Building the Kantorovich potential of three electrons on 10 sites of a kagome lattice

A finite lattice model has three electrons, at most one per site. Along two unit vectors at 60°, the sites are A (3,0), B (1,1), C (2,1), D (3,1), E (1,2), F (3,2), G (0,3), H (1,3), J (2,3), K (1,4):

     A
  B C D
   E   F
  G H J
     K

The gate-screened pair energy 200(1/r − 1/√(r² + 4)) is rounded to w = 111, 40, 29, 15, 11, 8 at squared distances r² = 1, 3, 4, 7, 9, 12. The mean occupations are ρ = A 0.2, B 0.4, C 0.2, D 0.2, E 0.4, F 0.4, G 0.4, H 0.2, J 0.4, K 0.2. A plan is a mixture of configurations (lists of occupied sites) with these means, and V is the least mean repulsion of any plan. No quantum state with these occupations has less.

The pair energies are
   B   C   D   E   F   G   H   J   K
A 40 111 111  29  29  11  15  15   8
B    111  29 111  15  40  29  15  11
C        111 111  40  29  40  29  15
D             40 111  15  29  40  15
E                 29 111 111  40  29
F                     15  40 111  29
G                        111  29  40
H                            111 111
J                                111

Given any potential u on the sites, call a configuration's repulsion minus its sum of u its net energy. If c is the lowest of the 120 net energies, averaging gives V ≥ c + Σ u_i ρ_i. Start from the potential of ρ less the one unit of charge nearest the site (its own first), rounded: u = A 38, B 50, C 95, D 58, E 114, F 51, G 53, H 111, J 73, K 43. The lowest is AEJ, with c = 84 − 38 − 114 − 73 = −141, so V ≥ −141 + 205.4 = 64.4.

If every lowest configuration has at most k electrons in a set S, but ρ(S) > k, raising u on S by δ gains δ(ρ(S) − k), until a fuller configuration ties. Each step scans many sets for an S with a large gain. It lists the configurations that are lowest, then one that ties with them soonest and its present net energy.
1. S = BEG has ρ = 1.2 but gets 1 from AEJ. BGJ has 2 there, at 84 − 50 − 53 − 73 = −92, so δ = 49. Now u = (38, 99, 95, 58, 163, 51, 102, 111, 73, 43), c = −190, V ≥ 74.2.
2. S = CDF has ρ = 0.8 but gets none from AEJ, BGJ. CGJ has 1 there, at 87 − 95 − 102 − 73 = −183, so δ = 7. Now u = (38, 99, 102, 65, 163, 58, 102, 111, 73, 43), c = −190, V ≥ 79.8.
3. S = CEFH has ρ = 1.2 but gets at most 1 from AEJ, BGJ, CGJ. BFH has 2 there, at 84 − 99 − 58 − 111 = −184, so δ = 6. Now u = (38, 99, 108, 65, 169, 64, 102, 117, 73, 43), c = −196, V ≥ 81.
4. S = K has ρ = 0.2 but gets none from AEJ, BFH, CGJ. DEK has 1 there, at 84 − 65 − 169 − 43 = −193, so δ = 3. Now u = (38, 99, 108, 65, 169, 64, 102, 117, 73, 46), c = −196, V ≥ 81.6.
5. S = BEG has ρ = 1.2 but gets 1 from AEJ, BFH, CGJ, DEK. BFG has 2 there, at 70 − 99 − 64 − 102 = −195, so δ = 1. Now u = (38, 100, 108, 65, 170, 64, 103, 117, 73, 46), c = −197, V ≥ 81.8.

The lowest configurations can now be mixed into ρ, and such a plan attains the bound:
probability | configuration | repulsion | sum of u
0.2 | AEJ | 29 + 15 + 40 = 84 | 281
0.2 | BFG | 15 + 40 + 15 = 70 | 267
0.2 | BFH | 15 + 29 + 40 = 84 | 281
0.2 | CGJ | 29 + 29 + 29 = 87 | 284
0.2 | DEK | 40 + 15 + 29 = 84 | 281
Hence V = 0.2·84 + 0.2·70 + 0.2·84 + 0.2·87 + 0.2·84 = 81.8, which is 127.48 below the mean field, Σ_{i<j} w_ij ρ_i ρ_j = 209.28. Relative to that 127.48, the gap was 14% initially, 6.0% after step 1, 0.63% after step 3 and 0.16% after step 4.